The Hartree–Fock weight in phosphinine, from energy moments

Phosphinine, C₅H₅P, is the planar ring P–CH–CH–CH–CH–CH, numbered 1 to 6 in that order. The ring atoms lie on a circle in the yz plane, with z pointing from its centre to P1 and numbers increasing from +z towards +y, and outside bonds are radial. Its bonds, and their symmetric copies, are P1–C2 = 1.74, C2–C3 = 1.40, C3–C4 = 1.40 and C–H = 1.09 Å. Ĥ is the Coulomb Hamiltonian of 6 π electrons (44 more are frozen) in 6 orbitals: π₁² π₂² π₃² of Hartree–Fock (RHF) in cc-pVDZ, and the 3 virtual π combinations closest to the STO-3G space. Its rounded integrals define a finite-basis problem, not the continuum one. Energies are in mEh, with totals counted from E(RHF) = −532.973 Eh. The Fock levels are π₁ −491 (23% on C4), π₂ −358 (27% each on C2 and C6), π₃ −318 (39% on P1), π₄ 169 (44% on P1), π₅ 222 (27% each on C3 and C5) and π₆ 414 (26% on C4). Percentages are uncertified weights of orbitals on atoms and, below, of vectors in excitations i → a of the RHF determinant (only the largest are listed).

ψ is the lowest of 95 ¹A₁ states (in C₂v), with energy E₀. Bound w = |⟨Φ|ψ⟩|², for the RHF determinant Φ, from its Lanczos coefficients a_k (diagonal) and b_k, which encode its energy moments, and a sharp floor under the second level. Bounds are rounded outwards. Widths are taken from the printed bounds; other table entries, intermediate steps and diagnostics use unrounded values.

As exceptions, (V/D)², the share of the variance and the share of the slack come from the printed numbers.

The second ¹A₁ level (42% π₃ → π₄), rounded down, is β = 261. A verified Cholesky factorization of Ĥ − β plus a rank-one term proves that only ψ lies below it (this step needs the whole matrix, and is not timed below). So w is Φ's whole weight below 261. These are the heaviest excitations in ψ, each with the norm V and mean energy D of its part of ĤΦ, and the first-order weight (V/D)² (all uncertified):
excitation | coupling V | energy D | (V/D)² | weight in ψ
π₂ π₃ → π₄ π₅ | 90 | 696 | 0.017 | 0.024
π₃² → π₄² | 70 | 536 | 0.017 | 0.020
π₂² → π₅² | 77 | 688 | 0.013 | 0.015
π₁ π₂ → π₅ π₆ | 83 | 1163 | 0.0051 | 0.012
π₁ π₃ → π₄ π₆ | 66 | 1007 | 0.0043 | 0.010

Their V² make up 67% of the variance, b₁² = 212.85². With a₁ = 0, Cantelli's inequality gives w ≥ 261²/(261² + 212.85²) ≈ 0.600. Next, a₂ = 793.16, so the Ritz values are 396.58 ∓ √(396.58² + 212.85²) = −53.51 and 846.67. As E₀ is below the first, averaging (Ĥ − 846.67)² in Φ gives w ≤ (212.85² + 846.67²)/900.18² ≈ 0.941 (Gauss). For the other side, the pivots of the Lanczos matrix minus β start from d₁ = −261, with d₂ = 793.16 − 261 + 212.85²/261 = 705.7. Closing the chain with a* = β + b₂²/d₂ = 261 + 366.57²/705.7 = 451.4 makes β an eigenvalue, with the levels −74.1, 261 and 1057.6 (Gauss–Radau) and the lowest eigenvector (1, −0.3481, 0.2428). No spectrum with these moments has less weight below β (Chebyshev–Markov–Stieltjes), so w ≥ 1/(1 + 0.3481² + 0.2428²) ≈ 0.847.

Repeating this for 6 steps (0.2 ms to find a_k and b_k), the lowest levels also enclose E₀ (Lehmann, Ritz). The last column uses the uncertified w = 0.90533:
k | a_k | b_k | d_k | a* | E₀ ≥ | E₀ ≤ | w ≥ | w ≤ | width/(1 − w)
1 | 0 | 213 | −261 | 87 | −173.6 | 0 | 0.600 | 1 | 4.2
2 | 793 | 367 | 706 | 451 | −74.1 | −53.5 | 0.847 | 0.941 | 0.99
3 | 1104 | 565 | 652 | 751 | −66.0 | −61.2 | 0.886 | 0.917 | 0.33
4 | 1608 | 585 | 857 | 660 | −63.99 | −63.05 | 0.9002 | 0.9078 | 0.080
5 | 1529 | 406 | 869 | 451 | −63.49 | −63.38 | 0.9045 | 0.9057 | 0.013
6 | 1520 | 551 | 1069 | 545 | −63.425 | −63.409 | 0.90524 | 0.90541 | 0.0018

At k = 3, 62% of the slack is in the lower bound, whose spectrum puts 0.065 at 261. The true second level has 0.00036, and the heaviest excited levels have 0.045 at 425 (41% π₃² → π₄²), 0.0085 at 436 (41% π₃ → π₆) and 0.0096 at 878 (27% π₁ π₃ → π₄ π₆), uncertified. Lowering β to 99 or 1 would leave w ≥ 0.824 or 0.561. Knowing E₀ = −63.42 would give Eckart's w ≥ 261/324.42 ≈ 0.804, and Gordon's w ≤ 1/(1 + (63.42/212.85)²) ≈ 0.919, and then [0.892, 0.908] at k = 2, [0.9023, 0.9057] at k = 3 and [0.90475, 0.90537] at k = 4.